The lowest δ level of BeLi⁶⁺ at R = 1.9, by local energies

In atomic units and in the 3D continuum, one electron has h = −∇²/2 − 4/r₁ − 3/r₂, with the two centres fixed 1.9 apart. Bound its lowest energy E with angular momentum 2 about the axis.

Final and intermediate bounds are rounded outwards (lower ones down, upper ones up), with their coefficients and those of P rounded in the safe direction. Gaps come from the printed bounds.

1. The united atom. Giving the centres 4/7 and 3/7 of the kinetic energy makes h an average of two atoms of charge 7, whose lowest level here has n = 3: E ≥ −7²/18 = −49/18 ≥ −2.72223.

2. Separation. Put ξ = (r₁ + r₂)/1.9, η = (r₂ − r₁)/1.9, x = (1 − η)/2 and ψ = ρ²e^(2iφ)·(ξ + c)^σ·e^(βη − pξ)P(x), with σ = 13.3/(2p) − 3. Then hψ/ψ + 2p²/1.9² = (GP/P − f)/(2r₁r₂), where y = 1/(ξ + c),
f = σ[2pc + σ + 5 − 2(p(c² − 1) + c(σ + 2))y + (σ − 1)(c² − 1)y²] and GP = x(1 − x)(4(p² − β²)P + 4βP′ − P″) + (1 − 2x)((6β − 1.9)P − 3P′).
By Barta's inequality, P > 0 and GP ≥ P·max f prove that h, at angular momentum 2, is at least −2p²/R², with R the distance between the centres. P comes from the power series, and a polynomial is nonnegative on [0, 1] if its coefficients' running sums are. Here ρ and φ are cylindrical coordinates.
At p = 2.03, σ = 13.3/4.06 − 3 ≈ 0.27586, and c = 0.6 gives f ≤ 2.128 − 0.036y + 0.128y² ≤ 2.156 for 0 < y ≤ 1/1.6.
With β = 0.5, P = 1 − 0.4x + 1.3x² has GP − 2.156P = 0.144 + 0.106x + 2.03016x² + 18.26212x³ − 20.12868x⁴, with running sums 0.144, 0.25, 2.28016, 20.54228, 0.4136.
So E ≥ −2·2.03²/1.9² ≥ −2.28305.
At p = 1.959, σ = 13.3/3.918 − 3 ≈ 0.39459, and c = 0.588 gives f ≤ 3.0377 − 0.0996y + 0.1563y² ≤ 3.0377 for 0 < y ≤ 1/1.588.
With β = 0.5, P = 1 − 0.646x + 1.029x² − 0.292x³ + 0.394x⁴ has GP − 3.0377P = 0.0003 + 0.0024782x + 0.000014996x² + 0.0074711x³ + 0.009639796x⁴ + 5.825796664x⁵ − 5.654185256x⁶, with running sums 0.0003, 0.0027782, 0.002793196, 0.010264296, 0.019904092, 5.845700756, 0.1915155.
So E ≥ −2·1.959²/1.9² ≥ −2.12614.
At p = 1.953, σ = 13.3/3.906 − 3 ≈ 0.40502, and c = 0.5852 gives f ≤ 3.11492 − 0.09982y + 0.15846y² ≤ 3.11501 for 0 < y ≤ 1/1.5852.
With β = 0.5, P = 1 − 0.672x + 1.004x² − 0.331x³ + 0.35x⁴ − 0.047x⁵ + 0.071x⁶ has GP − 3.11501P = 0.00099 + 0.00292272x − 0.001099832x² + 0.006625446x³ + 0.02107044x⁴ + 0.005610786x⁵ + 0.308370398x⁶ + 0.674106648x⁷ − 1.012235356x⁸, with running sums 0.00099, 0.00391272, 0.002812888, 0.009438334, 0.030508774, 0.03611956, 0.344489958, 1.018596606, 0.00636125.
So E ≥ −2·1.953²/1.9² ≥ −2.11314.

3. A trial state. Take ρ²e^(2iφ)·e^(−1.8ξ)Y with Y = 1 + 0.4η + 0.4η² + 0.06η³. The volume element is (ξ² − η²)dξ dη. So for charges Z₁ and Z₂ and a decay rate w in ξ, ⟨h⟩ = 2⟨w²(ξ² − 1) + (1 − η²)Y′²/Y² − R(Z₁ + Z₂)ξ − R(Z₁ − Z₂)η⟩/(R²⟨ξ² − η²⟩), with separate averages over ξ and η. The prefactor is harmonic, so it only changes the weights. The weight (ξ² − 1)²e^(−3.6ξ) on ξ > 1 gives ⟨ξ⟩ = 8059/4014 and ⟨ξ²⟩ = 52337/12042. Also
Y² = 1 + 0.8η + 0.96η² + 0.44η³ + 0.208η⁴ + 0.048η⁵ + 0.0036η⁶ and (1 − η²)Y′² = 0.16 + 0.64η + 0.624η² − 0.352η³ − 0.7516η⁴ − 0.288η⁵ − 0.0324η⁶.
The weight (1 − η²)²Y² has mean about 0.6118003 on |η| < 1, and gives ⟨η⟩ ≈ 0.1187987, ⟨η²⟩ ≈ 0.1683474 and ⟨(1 − η²)Y′²/Y²⟩ ≈ 0.1853773. So
⟨h⟩ ≈ 2(1.8²·3.346205 + 0.1853773 − 13.3·2.007723 − 1.9·0.1187987)/(1.9²(4.346205 − 0.1683474)), and ⟨h⟩ ≤ −2.10864.

Result: −2.11314 ≤ E ≤ −2.10864. Relative to the trial state's total binding, 2.10864, the gaps are 29.1% (united atom), 8.3% (P of degree 2), 0.83% (P of degree 4) and 0.21% (P of degree 6). Numerical separation gives −2.10920 (uncertified), 0.00394 above the lower bound and 0.00056 below the upper. At p = 1.953, the best functions of ξ and η would have max f ≈ 3.101366 and min GP/P ≈ 3.130884 (uncertified), where the proof has 3.11501 for both.
With the centres' own energy 12/1.9, the total lies between 4.20264 and 4.20715, at least 5.09152 above the separated limit −8/9.